A bulk donor with Rashba coupling, in a Zeeman field

In effective atomic units, H = ½p² + (σ_xp_y − σ_yp_x) − ½σ_z − 1/r, with Pauli matrices σ. Enclose E, the lowest level with J_z = L_z + σ_z/2 = 3/2 and even parity in z, in the 3D continuum.

Bounds, including intermediate ones, are rounded outwards (lower ones down, upper ones up). Gaps and percentages come from the printed numbers.

Without the attraction, H₀ has the lowest band ½p² − √(p_y² + p_x² + 0.5²). At its minimum the spin makes an angle with the field whose cosine is 0.5, and the energy is E₀ = −1²/2 − 0.5²/2 = −0.625.

Absorbing the coupling into a matrix gauge field costs at most (1 + 1)/2, so the diamagnetic inequality gives E ≥ −0.5 − 1 − 0.5 = −2. Giving 0.17p² to the attraction puts its lowest level in this sector, n = 2, at −0.125/0.34. Then the band of H₀ − 0.17p² starts at −1²/1.32 − 0.66·0.5²/2 ≥ −0.8401. Together, E ≥ −1.2078. From above, the trial function r e^(−λr) with nℓ, m, spin = 2p, 1, ↑ has ⟨H⟩ = 0.5λ² − 0.5λ − 0.5, and λ = 0.5 gives E ≤ −0.625.

To prove E ≥ ε, show that H − ε has no negative eigenvalue. For a share t of the kinetic energy, write H − ε = [t(p² + λ²)/2 − 1/r] + W. The bracket is diagonal in the Sturmians, which are Coulomb functions with the common exponent λ and ⟨1/r⟩ = 1. Its entries are tλn − 1, with n = radial nodes + ℓ + 1, so only the first few are negative. If W ≥ 0, then W ≥ WP(PWP)⁻¹PW for any projector P (Aronszajn), and with P on a few Sturmians that leaves a finite matrix. For one function φ, with w = ⟨s, Wφ⟩ on each Sturmian s, the determinant changes sign, so that one negative eigenvalue is lifted, if ⟨φ, Wφ⟩ + Σw²/(tλn − 1) < 0. Sturmians left out of a table have w = 0.

Take t = 0.29, λ = 1.5 and ε = −1.12. Then the band of H₀ − 0.145p² starts at −1²/1.42 − 0.71·0.5²/2 ≥ −0.79298. That is at least ε + tλ²/2 = −0.79375, so W ≥ 0. For the single Sturmian φ with nℓ, m, spin = 2p, 1, ↑,
  Wφ = [2.13/r − 0.005 + (σ_xp_y − σ_yp_x) − ½σ_z]φ.
The table has each operator's element between s and φ at λ = 1. By scaling, w is their sum with the weights −0.005/1.5 ≈ −0.0033333, 1 and −0.5/1.5 ≈ −0.33333, plus 2.13 for s = φ.
s (nℓ, m, spin) | overlap | σ_xp_y − σ_yp_x | σ_z | w | tλn − 1 | w²/(tλn − 1)
2p, 1, ↑ | 2 | 0 | 2 | 1.457 | −0.13 | −16.33
3p, 1, ↑ | −1 | 0 | −1 | 0.3367 | 0.305 | 0.3717
3d, 2, ↓ | 0 | −2 | 0 | −2.000 | 0.305 | 13.11
The last column and ⟨φ, Wφ⟩ = 1.457 add up to −1.4 < 0. That lifts the bracket's only negative entry, so E ≥ −1.12.

A mixture φ = Σ c·s does better, at t = 0.29, λ = 1.2 and ε = −1.018. Then the band of H₀ − 0.145p² starts at −1²/1.42 − 0.71·0.5²/2 ≥ −0.79298. That covers ε + tλ²/2 = −0.8092. With ⟨X⟩ for ⟨s, Xφ⟩ at λ = 1.2,
  w = ⟨s, Wφ⟩ = 0.852·n·c + 0.298⟨1⟩ + ⟨σ_xp_y − σ_yp_x⟩ − 0.5⟨σ_z⟩.
s (nℓ, m, spin) | c | ⟨1⟩ | ⟨σ_xp_y − σ_yp_x⟩ | ⟨σ_z⟩ | w | tλn − 1 | w²/(tλn − 1)
2p, 1, ↑ | 15 | 25.00 | −14.00 | 25.00 | 6.510 | −0.304 | −139.4
3p, 1, ↑ | 0 | −11.18 | −2.449 | −11.18 | −0.1906 | 0.044 | 0.83
3d, 2, ↓ | 7 | 16.4794 | −31.4071 | −16.4794 | −0.3645 | 0.044 | 3.020
4p, 1, ↑ | −1 | −3.333 | 4.427 | −3.333 | 1.692 | 0.392 | 7.303
4d, 2, ↓ | 1 | −3.811 | 0 | 3.811 | 0.3668 | 0.392 | 0.34
4f, 1, ↑ | 1 | 3.333 | −5.422 | 3.333 | −2.687 | 0.392 | 18.42
5p, 1, ↑ | 0 | 1.7678 | 1.0954 | 1.7678 | 0.7383 | 0.74 | 0.74
5d, 2, ↓ | 0 | −1.559 | 3.067 | 1.559 | 1.823 | 0.74 | 4.491
5f, 1, ↑ | 0 | −1.1785 | −0.89443 | −1.1785 | −0.6564 | 0.74 | 0.58
5g, 2, ↓ | 0 | 0 | −2.928 | 0 | −2.928 | 0.74 | 11.59
Here Σ cw = 91.09 and the last column sums to −92.09. Their total is negative, so E ≥ −1.018.

Now P takes all Sturmians with n ≤ N. The upper bound is Rayleigh–Ritz's in the same shells, with its own λ, and both are checked in interval arithmetic.
N | functions | λ | t | lower | upper | gap/binding | seconds, given λ
2 | 1 | 1.5 | 0.29 | −1.12 | −0.62 | 1.4 | 0.009
3 | 3 | 1.3 | 0.284 | −1.030 | −0.943 | 0.24 | 0.01
4 | 6 | 1.4 | 0.25 | −1.012 | −0.973 | 0.11 | 0.009
6 | 15 | 1.4 | 0.244 | −0.9957 | −0.9930 | 0.0073 | 0.01
8 | 28 | 1.4 | 0.243 | −0.994608 | −0.994450 | 4.3e-4 | 0.01
11 | 55 | 1.2 | 0.285 | −0.99454328 | −0.9945414 | 5.1e-6 | 0.02
15 | 105 | 1.2 | 0.28 | −0.9945426230 | −0.9945426178 | 1.4e-8 | 0.02
The binding energy obeys 0.3695426178 ≤ E₀ − E ≤ 0.3695426230, and relative gaps use its lower end. The earlier lower bounds fall short of the best upper one by 272% (diamagnetic inequality), 58% (shared kinetic energy), 34% (one-function projection) and 6.3% (mixture).

Perturbation theory from −1/8 adds −0.5 at first order, and −2 (ℓ = 2) at second order. Its total, −2.63, is below the best lower bound by 443% of the binding energy.

Keeping only the lowest angular momenta, at N = 8 and the same λ, with t searched afresh:
max ℓ | its weight in ψ at N = 15 (uncertified) | lower | upper
1 | 0.6741 | −1.12 | −0.62
2 | 0.2437 | −1.027 | −0.958
3 | 0.0633 | −1.010 | −0.979
4 | 0.0135 | −0.9969 | −0.9917
5 | 0.0044 | −0.99544 | −0.99358

The best Ritz function's moments (uncertified), with the first trial's in brackets, are ⟨1/r⟩ ≈ 0.520 (0.250), ⟨r⟩ ≈ 2.30 (5.00), ⟨σ_xp_y − σ_yp_x⟩ ≈ −0.985 (0) and ⟨σ_z⟩ ≈ 0.484 (1.00).

Other levels, bounded the same way:
sector | level | lower | upper | level − E ≥ | ≤
J_z = 1/2, even in z | 1 | −1.44303 | −1.44302 | −0.44849 | −0.44847
J_z = −1/2, even in z | 1 | −1.20728 | −1.20721 | −0.21274 | −0.21266
J_z = −3/2, even in z | 1 | −0.93013 | −0.93012 | 0.06441 | 0.06443

Varying the Zeeman field:
Zeeman field | E₀ | binding at least | at most
0 | −0.5 | 0.35306 | 0.35307
0.25 | −0.53125 | 0.36641 | 0.36642
0.5 | −0.625 | 0.36954 | 0.36955
1 | −1 | 0.31460 | 0.31462
2 | −2 | 0.19965 | 0.19966
So the binding energy isn't monotonic in it.